Casimir bounds for Cr₁₀ as a strip of 8 edge-sharing triangles

All 10 sites are Cr³⁺ (s = 3/2). H = Σ J Sᵢ·Sⱼ over 17 bonds (model values, cm⁻¹):
J = 12 on 1–3, 2–4, 3–5, 4–6, 5–7, 6–8, 7–9, 8–10
J = 8 on 1–2, 2–3, 3–4, 4–5, 5–6, 6–7, 7–8, 8–9, 9–10
Bound E₀, the lowest of its 1,048,576 energies, by splitting H into solvable pieces.

Bounds are rounded outwards (lower ones down, upper ones up). Gaps, the slack and its shares come from the printed numbers.

If H is a sum of pieces, E₀ is at least the sum of their lowest eigenvalues. S(A) sums the spins on the sites A, so S(A)² = Σ s(s+1) + 2Σ Sᵢ·Sⱼ. Two such spins of sizes a and b, coupled to c (written a ⊗ b → c), have S(A)·S(B) = [c(c+1) − a(a+1) − b(b+1)]/2. Images are under (1 10)(2 9)(3 8)(4 7)(5 6).

Minimizing each bond, E₀ ≥ −9×8×(3/2)×(3/2 + 1) − 8×12×(3/2)×(3/2 + 1) = −630. That would need S₃·S(1,2,4,5) = −4×3.75 = −15, below its minimum −10.5.

A star is a site with some of its neighbours. A linear program shares the couplings among stars:
  8 S₄·S(2,3,5,6) ≥ −8×(3/2)×(6 + 1) = −84; likewise S₇·S(5,6,8,9)
  8 S₃·S(1,2,5) ≥ −8×(3/2)×(9/2 + 1) = −66; likewise S₈·S(6,9,10)
  4 S₅·S(3,6,7) ≥ −4×(3/2)×(9/2 + 1) = −33; likewise S₆·S(4,5,8)
  4 S₁·S(2,3) ≥ −4×(3/2)×(3 + 1) = −24; likewise S₁₀·S(8,9)
  4 S₂·S(1,4) ≥ −4×(3/2)×(3 + 1) = −24; likewise S₉·S(7,10)
Pairs in several pieces get their full J: 2×4 = 8 on 1–2, 5–6; 8 + 4 = 12 on 1–3, 2–4, 3–5, 4–6 (and pairs equivalent by symmetry). So E₀ ≥ −2×84 − 2×66 − 2×33 − 2×24 − 2×24 = −462. No weights do better: ⟨Sᵢ·Sⱼ⟩ = −3 on 1–2, 1–3, 2–4, 3–5, 4–6, 5–7, 6–8, 7–9, 8–10, 9–10; −2.25 on 2–3, 3–4, 4–5, 5–6, 6–7, 7–8, 8–9 obeys all such inequalities at this energy. But it makes S(1,2,3)² = 11.25 + 2×(−2×3 − 2.25) = −5.25, below its minimum 0.75.

Adding triangles:
  S₄·S(2,3,6) ≥ −(3/2)×(9/2 + 1) = −8.25; likewise S₇·S(5,8,9)
  S₅·S(3,6,7) ≥ −(3/2)×(9/2 + 1) = −8.25; likewise S₆·S(4,5,8)
  3 S(1,2,3)² ≥ 3×(1/2)×(3/2) = 2.25; likewise S(8,9,10)²
  2 S₂·S(1,4) ≥ −2×(3/2)×(3 + 1) = −12; likewise S₉·S(7,10)
  S(2,3,4)² ≥ (1/2)×(3/2) = 0.75; likewise S(7,8,9)²
  6 S₃·S(1,5) ≥ −6×(3/2)×(3 + 1) = −36; likewise S₈·S(6,10)
  2.5 S(3,4,5)² ≥ 2.5×(1/2)×(3/2) = 1.875; likewise S(6,7,8)²
  7 S₄·S(2,6) ≥ −7×(3/2)×(3 + 1) = −42; likewise S₇·S(5,9)
  1.5 S(4,5,6)² ≥ 1.5×(1/2)×(3/2) = 1.125; likewise S(5,6,7)²
Pairs in several pieces get their full J: 6 + 2 = 8 on 1–2, 2–3; 2×6 = 12 on 1–3; 7 + 2×2 + 1 = 12 on 2–4; 5 + 2 + 1 = 8 on 3–4; 6 + 5 + 1 = 12 on 3–5; 5 + 3 = 8 on 4–5; 7 + 3 + 2×1 = 12 on 4–6; 2×3 + 2×1 = 8 on 5–6 (and pairs equivalent by symmetry). Subtract the squares' s(s+1) terms, 48×3.75 = 180. So E₀ ≥ −2×8.25 − 2×8.25 + 2×2.25 − 2×12 + 2×0.75 − 2×36 + 2×1.875 − 2×42 + 2×1.125 − 180 = −381. Bicliques such as S(1,4)·S(2,3) gain nothing.

S(A)², S(B)² and S(A)·S(B) commute, so mixed pieces are solvable too, bonded or not:
  8 S₄·S(2,3,5,6) + 2 S(2,3,5,6)² is least at 3/2 ⊗ 3 → 3/2: 8×(−6) + 2×12 = −24 [2 images]
  4 S₁·S(2,3) + S(2,3)² is least at 3/2 ⊗ 3 → 3/2: 4×(−6) + 12 = −12 [2 images]
  8 S₃·S(1,5) + 2 S(1,5)² is least at 3/2 ⊗ 3 → 3/2: 8×(−6) + 2×12 = −24 [2 images]
  4 S₄·S(2,6) ≥ −4×(3/2)×(3 + 1) = −24; likewise S₇·S(5,9)
  −4 S₅·S(1,2) + 2 S(1,2)² is least at 3/2 ⊗ 1 → 5/2: −4×1.5 + 2×2 = −2 [2 images]
  −4 S₅·S(8,9) + S(8,9)² is least at 3/2 ⊗ 3 → 9/2: −4×4.5 + 12 = −6 [2 images]
Pairs in several pieces get their full J: 2×4 = 8 on 1–2, 5–6; 8 + 4 = 12 on 1–3, 2–4, 3–5, 4–6; 4 − 4 = 0 on 1–5, 2–5, 2–6, 3–6; 4 + 2×2 = 8 on 2–3 (and pairs equivalent by symmetry). Subtract the squares' s(s+1) terms, 40×3.75 = 150. So E₀ ≥ −2×24 − 2×12 − 2×24 − 2×24 − 2×2 − 2×6 − 150 = −334.

Any state's mean energy bounds E₀ from above. A collinear state with 2, 3, 6, 7, 10 down frustrates 2–3, 4–5, 6–7, 8–9 and gives −8×27 − 5×18 + 4×18 = −234. In a coupled state Sᵢ acts as gᵢS(A) (projection theorem), with g = 1 at first. Joining A to B adds the energy K times the product S(A)·S(B), where K = Σ J gᵢgⱼ over the bonds between them:
  Align S(1,4) to 3: g = 1/2.
  Align S(3,6) to 3: g = 1/2.
  Align S(5,8) to 3: g = 1/2.
  Align S(7,10) to 3: g = 1/2.
  S(7,10) with S₉, 3 ⊗ 3/2 → 3/2: product (3.75 − 12 − 3.75)/2 = −6, K = 12×(1/2) + 8×(1/2) = 10, energy −60; g scales by (12 − 6)/3.75 = 8/5 and −3/5.
  S(1,4) with S₂, 3 ⊗ 3/2 → 3/2: product (3.75 − 12 − 3.75)/2 = −6, K = 8×(1/2) + 12×(1/2) = 10, energy −60; g scales by (12 − 6)/3.75 = 8/5 and −3/5.
  S(5,8) with S(7,9,10), 3 ⊗ 3/2 → 3/2: product (3.75 − 12 − 3.75)/2 = −6, K = 2×12×(1/2)×(4/5) + 8×(1/2)×(4/5) + 8×(−3/5)×(1/2) = 10.4, energy −62.4; g scales by (12 − 6)/3.75 = 8/5 and −3/5.
  S(1,2,4) with S(5,7,8,9,10), 3/2 ⊗ 3/2 → 3: product (12 − 3.75 − 3.75)/2 = 2.25, K = 8×(4/5)×(4/5) = 5.12, energy 11.52; g scales by 1/2 and 1/2.
  S(1,2,4,5,7,8,9,10) with S(3,6), 3 ⊗ 3 → 0: product (0 − 12 − 12)/2 = −12, K = 4×12×(2/5)×(1/2) + 8×(−3/10)×(1/2) + 2×8×(2/5)×(1/2) + 8×(−6/25)×(1/2) = 10.64, energy −127.68.
So E₀ ≤ −2×60 − 62.4 + 11.52 − 127.68 = −298.56, with S = 0.

method | certified E₀ | relative gap to −310.59
17 bonds | ≥ −630.00 | 103%
+ 76 stars | ≥ −462.00 | 49%
+ 8 triangles | ≥ −381.00 | 23%
+ 7 bicliques | ≥ −381.00 | 23%
12 pieces as above | ≥ −334.00 | 7.5%
best mixed pieces found (0.8 s) | ≥ −327.43 | 5.4%
SDP, ⟨O†O⟩ ≥ 0 for O linear in the spins (25 moments, <0.1 s) | ≥ −396.26 | 28%
SDP, O quadratic (560 moments, 0.3 s) | ≥ −314.43 | 1.2%
collinear | ≤ −234.00 | 25%
coupled | ≤ −298.56 | 3.9%
matrix-product state (80 multiplets kept, S = 0, 0.5 s) | ≤ −310.59 | 0

Uncertified ⟨Sᵢ·Sⱼ⟩, averaged over images, in the matrix-product state (coupled state in brackets): −2.67 (−3.00) on 1–2, −2.72 (−2.40) on 1–3, 1.47 (1.80) on 2–3, −3.10 (−3.00) on 2–4, −1.56 (−2.40) on 3–4, −2.76 (−2.40) on 3–5, 0.95 (1.44) on 4–5, −2.57 (−2.40) on 4–6, −1.77 (−2.40) on 5–6. The last split's slack, −310.59 + 334 = 23.41, divides among its pieces by how far their means in that state (from unrounded correlations) exceed their minima:
piece | mean | minimum | share with images
−4 S₅·S(1,2) + 2 S(1,2)² | 1.1 | −2 | 26%
8 S₄·S(2,3,5,6) + 2 S(2,3,5,6)² | −21.2 | −24 | 24%
−4 S₅·S(8,9) + S(8,9)² | −4.0 | −6 | 17%
8 S₃·S(1,5) + 2 S(1,5)² | −22.4 | −24 | 14%
4 S₄·S(2,6) | −22.7 | −24 | 11%
4 S₁·S(2,3) + S(2,3)² | −11.10 | −12 | 8%